One qubit and two modes with rotating-wave and transverse coupling

With Pauli matrices X, Y, Z and untruncated oscillators a and b, in units of a's quantum,
H = 1.5Z + a†a + 1.5b†b + [(0.5X − 0.5iY)a† + h.c.] + 0.5X(b + b†).
Bound the ground energy E from below, by sums of squares and by constraints on the ground state's moments.

Bounds are rounded outwards (lower ones down, upper ones up). Gaps and percentages come from the printed numbers, unless stated otherwise.

H is real and commutes with Z(−1)^(a†a + b†b). A Ritz state with up to 6 quanta gives E ≤ −1.56285309, which is S ≈ 0.0629 below the uncoupled level at −1.500. Dropping the squares A†A with A = 0.5X − 0.5iY + a and 1.5A†A with A = (1/3)X + b leaves −2/3 + Z, so E ≥ −1.6667, a gap of 1.7 S.

Any other squares A†A may be dropped too, if what remains acts on the qubit alone. Letting A combine a, a†, b, b† and qubit operators of the same symmetry gives −1.5643, closing 99% of that gap. Further terms in A, the best pair first:
Zb and Zb†: −1.56300, 99.9% closed (in their place, the pair with Za would reach about −1.56402).

Pruned and rounded, such a certificate is H = R + Σ Qᵢⱼvᵢ†vⱼ, with Q positive semidefinite and given by its lower triangle:
v = (X, iY, a, a†, b, b†),
Q = [0.802; −0.75, 0.725; 0.51, −0.5, 0.996; −0.01, 0, 0, 0.004; 0.346, −0.153, −0.002, −0.075, 1.465; 0.154, −0.153, 0.075, 0.002, 0, 0.035].
Expanding reproduces H's terms with oscillators, here up to adjoints:
Xa: 0.51 − 0.01 = 0.5
iYa: 0.5
Xb: 0.346 + 0.154 = 0.5
a†a: 0.996 + 0.004 = 1
b†b: 1.465 + 0.035 = 1.5
iYb: 0.153 − 0.153 = 0
ab: 0.075 − 0.075 = 0
b†a: −0.002 + 0.002 = 0
What remains is R = −1.566, so E ≥ −1.566. This short version closes 97% of the first gap.

Allowing every A that is linear in the oscillators is the same as minimizing ⟨H⟩ over moments of degree 2 with all ⟨A†A⟩ ≥ 0, and gives −1.562938. An eigenstate also has ⟨[H, O]⟩ = 0, which that optimum violates. Of the most violated cases, these four gain most, with shares from unrounded bounds:
[H, Xb] = −0.5 − 1.5Xb + 3iYb + Zab − Za†b has the mean 4.6e-4. Imposed alone, it closes under 1% of what is left.
[H, iYb] = −0.5Z + 3Xb − 1.5iYb − Zab − Za†b − Zb² − Zb†b has the mean 4.4e-4. Imposed alone, it closes under 1% of what is left.
[H, iYa] = −0.5 − 0.5Z + 3Xa − iYa − Za² − Za†a − Zab − Zb†a has the mean 3.8e-4. Imposed alone, it closes under 1% of what is left.
[H, Xa] = −0.5 − 0.5Z − Xa + 3iYa + Za² − Za†a has the mean 3.2e-4. Imposed alone, it closes under 1% of what is left.
A ground state has ⟨O†[H, O]⟩ ≥ 0 as well, since O cannot lower its energy. The cases that limit the fourth moments are
O = a²: ⟨Xa†²a − iYa†²a + 2a†²a²⟩ ≤ 0.
O = ab: ⟨0.5(Xa†b†a + Xa†b†b) − 0.5iYa†b†b + 2.5a†b†ab⟩ ≤ 0.
O = b²: ⟨Xb†²b + 3b†²b²⟩ ≤ 0.

In the table O runs over the products whose commutator fits the degree, and ⟨Oᵢ†[H, Oⱼ]⟩ is a positive matrix.
constraints | moments | lower bound | gap/S | time
degree 2: squares | 17 | −1.562938 | 0.0013 | 10 ms
and [H, O] | 17 | −1.562901 | 7.6e-4 | 10 ms
and O†[H, O] | 17 | −1.562901 | 7.6e-4 | 30 ms
degree 4: squares alone | 75 | −1.562938 | 0.0013 | 40 ms
and O†[H, O] for O = a², ab, b² | 75 | −1.56285322 | 2.1e-6 | 40 ms
and [H, O] | 75 | −1.56285316 | 1.1e-6 | 40 ms
and O†[H, O] | 75 | −1.56285310* | 1.6e-7 | 60 ms
*Proved, but the solver was too inaccurate to tell whether these constraints give more.
Squares of degree 4 alone gain nothing, as their quartic terms cannot cancel. The solver's residuals are bounded with the ground state's ‖aᵏψ‖ ≤ 1 and ‖bᵏψ‖ ≤ (1/3)ᵏ, which follow from taking those powers for O. Maximizing ⟨H⟩ under the last row's constraints gives E ≤ −1.5628530 with no trial state.

With ⟨H⟩ held below the Ritz bound, the sixth row encloses these moments of the equal mixture of ground states:
moment | first row's optimum (uncertified) | proved
⟨Z⟩ | −0.969 | [−0.9688, −0.9687]
⟨Xa⟩ | −0.015 | [−0.0152, −0.0151]
⟨iYa⟩ | 0.002 | [0.0020, 0.0021]
⟨Xb⟩ | −0.130 | [−0.1297, −0.1296]
⟨a²⟩ | 0.009 | [0.0085, 0.0086]
⟨a†a⟩ | 0.003 | [0.0028, 0.0029]
⟨b†b⟩ | 0.020 | [0.0200, 0.0201]